Classical Heisenberg spins on the honeycomb lattice, with J₁, J₃ and J₅

The infinite honeycomb lattice consists of the integer points (x, y) with x − y not divisible by 3, with metric R² = x² + xy + y². Each site has a classical unit vector S in three dimensions, and H = Σ J Sᵢ·Sⱼ, counting each pair once, with couplings labelled by symmetry class.

class | R² | example | pairs per site
1 | 1 | (1,0) to (0,1) | 3/2
3 | 4 | (−1,0) to (1,0) | 3/2
5 | 9 | (−2,0) to (1,0) | 3

Bound the ground-state energy per site, E₀, for (J₁, J₃, J₅) = (8, −2, 1), (−6, 1, 1), (−6, 1, −1) and (−6, 2, 1).

Decimal bounds are rounded outwards (lower ones down, upper ones up). The field that saturates the spins is rounded up, and gaps come from the printed bounds.

The Luttinger–Tisza method relaxes |S| = 1 on every site to ⟨|S|²⟩ = 1 on average. The energy is then a quadratic form in Fourier modes, so E₀ ≥ min λ(k), where λ is the lowest eigenvalue of Λ = ½ Σ J e^(ik·r), summed over the separations r from one sublattice to another. Here k·r = ux + vy, and the sublattices are those of (0,1) and (1,0). The nonzero upper entries are
Λ₁₁ = Λ₂₂ = J₅(cos 3u + cos(3u−3v) + cos 3v)
Λ₁₂ = (1/2)J₁(e^(i(u−v)) + e^(iv) + e^(−iu)) + (1/2)J₃(e^(2iu) + e^(−2iv) + e^(i(−2u+2v)))

Symmetric points of the zone, with some exact eigenvalues, are:
k₁ = (0°, 0°): (6J₅ − 3J₁ − 3J₃)/2, (3J₁ + 3J₃ + 6J₅)/2
k₂ = (120°, 0°): 3J₅ (×2)
k₃ = (120°, 60°): (J₁ − 3J₃ − 2J₅)/2, (3J₃ − J₁ − 2J₅)/2

For (8, −2, 1), in terms of each class's mean C = ⟨Sᵢ·Sⱼ⟩, the energy per site is E = 12C₁ − 3C₃ + 3C₅ ≥ −18. A squared sum of the spins a, b, c, … of a cluster is never negative, and averaging it over the cluster's symmetry images constrains these means. Brackets give the classes of its pairs. Elaborate squares can do better than simple ones, but are listed only where they match the best bound from λ.
On the 4-site cluster a (−1,0), b (1,0), c (2,0), d (0,1) [bc, bd in class 1; ad, cd in a further class 2, with R² = 3; ab in 3; ac in 5], L₁ = ⟨|2b + c + d − a|²⟩ = 7 + 8C₁ − 4C₃ − 2C₅ ≥ 0.
On the equilateral triangle a (0,1), b (3,1), c (0,4) [all pairs in class 5], ⟨|a + b + c|²⟩ = 3 + 6C₅, so L₂ = 1 + 2C₅ ≥ 0. So E + 27/2 = (3/4)L₁ + (9/4)L₂ + 6(1 + C₁) ≥ 0.
In floating point, λ = −6, 3, −8 at the symmetric points. The least found is −9.6557, at k = (34°, −34°). A grid of N steps along each reciprocal period misses at most B(2π/N)²/8, where B sums bounds on Λ's second derivatives in those phases. With B = 68/3, the grids N = 8, 64, 8192 (refined only where needed, in interval arithmetic) have the least λ = −9.5440, −9.6552, −9.65569, and so prove E₀ ≥ −11.3, −9.683, −9.6557, in 0.2 s.
Coplanar spins at azimuth k·r + φ on the site at r (one φ for each sublattice), with k = (34°, −34°), φ = (0°, −166.6°), all at polar angle 90° (as whenever none is given), have C = (−0.67388, 0.07990, −0.44312) and E ≤ −9.6556. So −9.6557 ≤ E₀ ≤ −9.6556. Relative to the size of the upper bound, the gaps were 86% (bonds), 40% (squares) and 0.0010% (Luttinger–Tisza, all from the grid and rounding). The lower bound used only ⟨|S|²⟩ = 1, so it holds for every mode. The uniform mode has eigenvalue 12, so at magnetization M, E ≥ −9.6557 + 21.6557M², and a field h ≥ 43.32, which adds −hM, saturates the spins.

For (−6, 1, 1), E = −9C₁ + (3/2)C₃ + 3C₅ ≥ −27/2.
On the sites of L₁, L₃ = ⟨|a + 2b − c − d|²⟩ = 7 − 8C₁ + 4C₃ − 2C₅ ≥ 0. So E + 21/2 = (15/8)L₂ + (3/8)L₃ + 6(1 − C₁) ≥ 0.
Here λ = −9/2, 3, −11/2 at the symmetric points. The least found is −7.5384, at k = (32.4°, −32.4°). With B = 56/3, the grids N = 8, 64, 8192 have the least λ = −15/2, −7.5366, −7.53836, and so prove E₀ ≥ −9.0, −7.560, −7.5384.
Coplanar spins with k = (32.4°, −32.4°), φ = (0°, 9.3°) have C = (0.70453, 0.01446, −0.40642) and E ≤ −7.5383. So −7.5384 ≤ E₀ ≤ −7.5383. The gaps were 79% (bonds), 39% (squares) and 0.0013% (Luttinger–Tisza, all from the grid and rounding).

For (−6, 1, −1), E = −9C₁ + (3/2)C₃ − 3C₅ ≥ −27/2.
On (−1,0), (1,0), (2,0) [bc in 1; ab in 3; ac in 5], ⟨|a + b − 2c|²⟩ = 6 − 4C₁ + 2C₃ − 4C₅, so L₄ = 3 − 2C₁ + C₃ − 2C₅ ≥ 0. So E + 21/2 = (3/2)L₄ + 6(1 − C₁) ≥ 0.
Here λ = −21/2, −3, −7/2 at the symmetric points. The least found is −21/2, at k₁.
Collinear spins with k = (0°, 0°), φ = (0°, 0°) have C = (1, 1, 1) and E = −21/2. So E₀ = −21/2. The gaps were 29% (bonds) and 0 (squares).

For (−6, 2, 1), E = −9C₁ + 3C₃ + 3C₅ ≥ −15. Better, E + 21/2 = (9/4)L₂ + (3/4)L₃ + 3(1 − C₁) ≥ 0.
Here λ = −3, 3, −7 at the symmetric points. The least found is −7.7560, at k = (38.5°, −38.5°). With B = 64/3, the grids N = 8, 64, 8192 have the least λ = −7.5786, −7.75225, −7.7560, and so prove E₀ ≥ −9.3, −7.778, −7.7561.
Coplanar spins with k = (38.5°, −38.5°), φ = (0°, 21.8°) have C = (0.587553, −0.325897, −0.496781) and E ≤ −7.7560. So −7.7561 ≤ E₀ ≤ −7.7560. The gaps were 93% (bonds), 35% (squares) and 0.0013% (Luttinger–Tisza, all from the grid and rounding).